Enclosing the natural occupation numbers of 3-methylthiophene

3-Methylthiophene, C₅H₆S, has the SMILES Cc1ccsc1, whose order numbers its heavy atoms. Its heavy atoms are held planar, with these (x, y, z) in Å and their images under x → −x: C1 (0, −0.24, −1.73), C2 (0, −0.17, −0.22), C3 (0, 1.05, 0.53), C4 (0, 0.84, 1.88), S5 (0, −0.81, 2.25), C6 (0, −1.25, 0.61), H on C1 (0, −1.27, −2.08), H on C1 (−0.88, 0.26, −2.15). The other hydrogens lie on the outer bisectors, with C–H = 1.09 Å. π means odd in x. Ĥ is the Coulomb Hamiltonian of 8 π electrons (44 more are frozen) in 7 orbitals: π₁² π₂² π₃² π₄² of Hartree–Fock (RHF) in cc-pVDZ, and the 3 virtual π combinations closest to the STO-3G space. Its rounded integrals define a finite-basis problem, not the continuum one. Energies are in mEh, with totals counted from E(RHF) = −590.360 Eh. The Fock levels are π₁ −577 (42% on C1), π₂ −509 (31% on S5), π₃ −333 (47% on S5), π₄ −320 (37% on C6), π₅ 235, π₆ 354 (34% each on C2 and C3) and π₇ 655 (47% each on C1 and H). Percentages are uncertified weights of orbitals on atoms (all H together) and, below, of vectors in excitations i → a of the RHF determinant (only the largest are listed).

ψ is the lowest of 490 ¹A′ states (in Cs), and n₁ ≥ … ≥ n₇ are the eigenvalues of its spin-summed one-electron density matrix. Given sharp floors L under its energy and β under the next level, bound them from the energies E and occupations of trial states φ: configuration interaction truncated by excitation rank. Bounds are rounded outwards. Widths are taken from the printed bounds; other table entries, intermediate steps and diagnostics use unrounded values.

As an exception, sums of occupations come from their rounded bounds. The margin (±) from Weyl's inequality is rounded up.

The second ¹A′ level (50% π₃ → π₅), rounded down, is β = 253. A verified Cholesky factorization of Ĥ − β plus a rank-one term proves that only ψ lies below it (this step needs the whole matrix, and is not timed below). A converged Temple bound gives L ≈ −53.5192. By Eckart, the angle between φ and ψ has sin²θ ≤ (E − L)/(β − L). Half of any orbital's occupation is a probability, sin²α, and no measurement separates two states by more than their angle, so α moves by at most θ. By min–max this holds for each n_k.

CISD lies 1.9238 above L, so θ ≤ arcsin √(1.9238/306.519) ≈ 0.07931. Its n₅ = 0.0645 has α = 0.1806, so ψ's lies between 2 sin²(0.1806 − θ) and 2 sin²(0.1806 + θ), in [0.020, 0.133]. Its n₄ = 1.9376 has α = 1.3932, so ψ's lies between 2 sin²(1.3932 − θ) and 2 sin²(1.3932 + θ), in [1.870, 1.981]. Weyl's inequality with the trace distance gives only n₅ = 0.0645 ± 0.159, which does not even prove it positive. The last column divides by the uncertified true n₅ = 0.0713.
φ | dimension | ms to find φ | E − L | θ ≤ | true θ (uncertified) | n₄ of φ | of ψ | n₅ of φ | of ψ | width/n₅
RHF | 1 | <0.1 | 53.5 | 0.432 | 0.25 | 2 | [1.650, 2] | 0 | [0, 0.350] | 4.9
CISD | 91 | 0.5 | 1.92 | 0.0794 | 0.036 | 1.9376 | [1.870, 1.981] | 0.0645 | [0.020, 0.133] | 1.6
CISDT | 255 | 3 | 1.72 | 0.0750 | 0.033 | 1.9371 | [1.874, 1.979] | 0.0651 | [0.022, 0.129] | 1.5
CISDTQ | 420 | 8 | 0.0139 | 0.00675 | 0.0021 | 1.9311 | [1.9261, 1.9360] | 0.0712 | [0.066, 0.077] | 0.15
CISDTQ5 | 480 | 11 | 0.0110 | 0.00599 | 0.0019 | 1.9311 | [1.9266, 1.9355] | 0.0712 | [0.0668, 0.0758] | 0.13

With CISDTQ5's θ ≤ 0.00599:
occupation | φ's natural orbital | in φ | α | in ψ
n₁ | 51% π₂ | 1.9952 | 1.5216 | [1.9939, 1.9963]
n₂ | 81% π₁ | 1.9897 | 1.4989 | [1.9878, 1.9914]
n₃ | 52% π₃ | 1.9556 | 1.4212 | [1.9519, 1.9591]
n₄ | 90% π₄ | 1.9311 | 1.3841 | [1.9266, 1.9355]
n₅ | 100% π₅ | 0.0712 | 0.1898 | [0.0668, 0.0758]
n₆ | 98% π₆ | 0.0470 | 0.1540 | [0.0434, 0.0508]
n₇ | 98% π₇ | 0.0102 | 0.0716 | [0.0086, 0.0121]

The weak occupations, from n₅ on, add up to [0.118, 0.139], while 8 less the others gives [0.117, 0.140]. Between 0.02 and 1.98, a common rule for choosing active orbitals, lie n₃ to n₆, and provably no others. Lowering L by 0.1 would widen n₅ to [0.057, 0.086], by 1 to [0.034, 0.120] and by 10 to [0.0002, 0.2597].

Varying C1–C2 (moving its two sides rigidly), with new orbitals, CISDTQ5 gives:
C1–C2 | E − L | β − L | θ ≤ | n₄ of φ | of ψ | n₅ of φ | of ψ
1.30 Å | 0.0104 | 304 | 0.00586 | 1.9318 (π₄) | [1.9274, 1.9360] | 0.0708 (π₅) | [0.0665, 0.0753]
1.51 Å | 0.0110 | 307 | 0.00599 | 1.9311 (π₄) | [1.9266, 1.9355] | 0.0712 (π₅) | [0.0668, 0.0758]
1.70 Å | 0.0113 | 308 | 0.00607 | 1.9307 (π₄) | [1.9261, 1.9351] | 0.0716 (π₅) | [0.0671, 0.0762]
1.80 Å | 0.0114 | 308 | 0.00610 | 1.9304 (π₄) | [1.9259, 1.9349] | 0.0717 (π₅) | [0.0672, 0.0764]